A bulk exciton with Rashba coupling in both bands

In effective atomic units, H = ½p² + 0.75(σ_xp_y − σ_yp_x) + 0.1(τ_xp_y − τ_yp_x) − 1/r describes the relative motion at zero total momentum, with Pauli matrices σ and τ for the two carriers and no exchange. Enclose E, the lowest level with J_z = L_z + (σ_z + τ_z)/2 = 1 and even parity in z, in the 3D continuum.

Bounds are rounded outwards (lower ones down, upper ones up). Gaps and percentages come from the printed numbers.

Without the attraction, H₀ has the lowest band ½p² − √((0.85p_y)² + (0.85p_x)²). Its minimum is at |p| = 0.85, where the energy is E₀ = −0.85²/2 = −0.36125.

Absorbing the coupling into a matrix gauge field costs at most (0.7225 + 0.7225)/2, so the diamagnetic inequality gives E ≥ −0.5 − 0.7225 = −1.2225. Giving 0.27p² to the attraction puts its lowest level in this sector, n = 1, at −0.5/0.54. Then the band of H₀ − 0.27p² starts at −0.85²/0.92 = −289/368. Together, E ≥ −1.7113. From above, the trial function e^(−λr) with nℓ, m, spin = 1s, 0, ↑↑ has ⟨H⟩ = 0.5λ² − λ, and λ = 1 gives E ≤ −0.5.

To prove E ≥ ε, show that H − ε has no negative eigenvalue. For a share t of the kinetic energy, write H − ε = [t(p² + λ²)/2 − 1/r] + W. The bracket is diagonal in the Sturmians, which are Coulomb functions with the common exponent λ and ⟨1/r⟩ = 1. Its entries are tλn − 1, with n = radial nodes + ℓ + 1, so only the first few are negative. If W ≥ 0, then W ≥ WP(PWP)⁻¹PW for any projector P (Aronszajn), and with P on a few Sturmians that leaves a finite matrix. For one function φ, with w = ⟨s, Wφ⟩ on each Sturmian s, the determinant changes sign, so that one negative eigenvalue is lifted, if ⟨φ, Wφ⟩ + Σw²/(tλn − 1) < 0. Sturmians left out of a table have w = 0.

Take t = 0.46, λ = 1.5 and ε = −1.2. Then the band of H₀ − 0.23p² starts at −0.85²/1.08 = −289/432. That is at least ε + tλ²/2 = −0.6825, so W ≥ 0. For the single Sturmian φ with nℓ, m, spin = 1s, 0, ↑↑,
  Wφ = [0.81/r + 0.075 + 0.75(σ_xp_y − σ_yp_x) + 0.1(τ_xp_y − τ_yp_x)]φ.
The table has each operator's element between s and φ at λ = 1. By scaling, w is their sum with the weights 0.075/1.5 = 0.05, 0.75 and 0.1, plus 0.81 for s = φ.
s (nℓ, m, spin) | overlap | σ_xp_y − σ_yp_x | τ_xp_y − τ_yp_x | w | tλn − 1 | w²/(tλn − 1)
1s, 0, ↑↑ | 1 | 0 | 0 | 0.8600 | −0.31 | −2.386
2s, 0, ↑↑ | −√2/2 | 0 | 0 | −0.03536 | 0.38 | 0.0033
2p, 1, ↑↓ | 0 | 0 | −1 | −0.1000 | 0.38 | 0.02632
2p, 1, ↓↑ | 0 | −1 | 0 | −0.7500 | 0.38 | 1.480
The last column and ⟨φ, Wφ⟩ = 0.8600 add up to −0.016 < 0. That lifts the bracket's only negative entry, so E ≥ −1.2.

A mixture φ = Σ c·s does better, at t = 0.44, λ = 1.3 and ε = −1.034. Then the band of H₀ − 0.22p² starts at −0.85²/1.12 = −289/448. That covers ε + tλ²/2 = −0.6622. With ⟨X⟩ for ⟨s, Xφ⟩ at λ = 1.3,
  w = ⟨s, Wφ⟩ = 0.728·n·c + 0.189⟨1⟩ + 0.75⟨σ_xp_y − σ_yp_x⟩ + 0.1⟨τ_xp_y − τ_yp_x⟩.
s (nℓ, m, spin) | c | ⟨1⟩ | ⟨σ_xp_y − σ_yp_x⟩ | ⟨τ_xp_y − τ_yp_x⟩ | w | tλn − 1 | w²/(tλn − 1)
1s, 0, ↑↑ | 20 | 14.841 | −8.0000 | −1.0000 | 11.265 | −0.428 | −296.50
2s, 0, ↑↑ | 1 | −9.3401 | 0 | 0 | −0.30928 | 0.144 | 0.664
2p, 1, ↑↓ | 1 | 1.53846 | 0 | −20.0000 | −0.25323 | 0.144 | 0.445
2p, 1, ↓↑ | 8 | 12.308 | −20.000 | 0 | −1.0258 | 0.144 | 7.3074
3s, 0, ↑↑ | 0 | −0.94211 | 4.6188 | 0.57735 | 3.3438 | 0.716 | 15.616
3p, 1, ↑↓ | 0 | −0.76923 | 0 | −1.4142 | −0.28680 | 0.716 | 0.115
3p, 1, ↓↑ | 0 | −6.1538 | −1.4142 | 0 | −2.2237 | 0.716 | 6.9062
3d, 2, ↓↓ | 0 | 0 | −2.0000 | −16.000 | −3.1000 | 0.716 | 13.422
3d, 0, ↑↑ | 0 | 0 | −6.5320 | −0.81650 | −4.9807 | 0.716 | 34.647
Here Σ cw = 216.5 and the last column sums to −217.4. Their total is negative, so E ≥ −1.034.

Now P takes all Sturmians with n ≤ N. The upper bound is Rayleigh–Ritz's in the same shells, with its own λ, and both are checked in interval arithmetic.
N | functions | λ | t | lower | upper | gap/binding | seconds, given λ
1 | 1 | 1.5 | 0.46 | −1.20 | −0.50 | 1.2 | 0.007
2 | 4 | 1.4 | 0.41 | −1.016 | −0.898 | 0.19 | 0.008
3 | 9 | 1.4 | 0.39 | −0.9767 | −0.954 | 0.037 | 0.008
5 | 25 | 1.4 | 0.386 | −0.96785 | −0.96725 | 9.9e-4 | 0.01
7 | 49 | 1.4 | 0.386 | −0.9676408 | −0.9676274 | 2.2e-5 | 0.02
10 | 100 | 1.4 | 0.38 | −0.967636497 | −0.967636454 | 7.1e-8 | 0.02
The binding energy obeys 0.606386454 ≤ E₀ − E ≤ 0.606386497, and relative gaps use its lower end. The earlier lower bounds fall short of the best upper one by 42% (diamagnetic inequality), 123% (shared kinetic energy), 38% (one-function projection) and 11% (mixture).

Perturbation theory from −1/2 adds −0.5725 (ℓ = 1) at second order. Its total, −1.073, is below the best lower bound by 17% of the binding energy.

Keeping only the lowest angular momenta, at N = 7 and the same λ, with t searched afresh:
max ℓ | its weight in ψ at N = 10 (uncertified) | lower | upper
0 | 0.6047 | −1.19 | −0.49
1 | 0.3320 | −1.009 | −0.913
2 | 0.0547 | −0.9745 | −0.9593
3 | 0.0073 | −0.96855 | −0.9662
4 | 0.0012 | −0.96777 | −0.96744

The best Ritz function's moments (uncertified), with the first trial's in brackets, are ⟨1/r⟩ ≈ 1.09 (1.00), ⟨r⟩ ≈ 1.35 (1.50), ⟨σ_xp_y − σ_yp_x⟩ ≈ −1.06 (0), ⟨τ_xp_y − τ_yp_x⟩ ≈ −0.553 (0), ⟨σ_z⟩ ≈ 0.339 (1.00) and ⟨σ·τ⟩ ≈ 0.735 (1.00).

Other levels, bounded the same way:
sector | level | lower | upper | level − E ≥ | ≤
J_z = 0, even mirror parity, even in z | 1 | −1.04546 | −1.04545 | −0.07783 | −0.07781
J_z = 0, odd mirror parity, even in z | 1 | −0.84128 | −0.84127 | 0.12635 | 0.12637
J_z = 2, even in z | 1 | −0.64157 | −0.64155 | 0.32606 | 0.32609

Varying a factor on the coupling:
factor | E₀ | binding at least | at most
0.3 | −0.03251 | 0.51705 | 0.51706
0.7 | −0.1770 | 0.56707 | 0.56713
1 | −0.36125 | 0.60638 | 0.60639
1.4 | −0.7081 | 0.65572 | 0.65574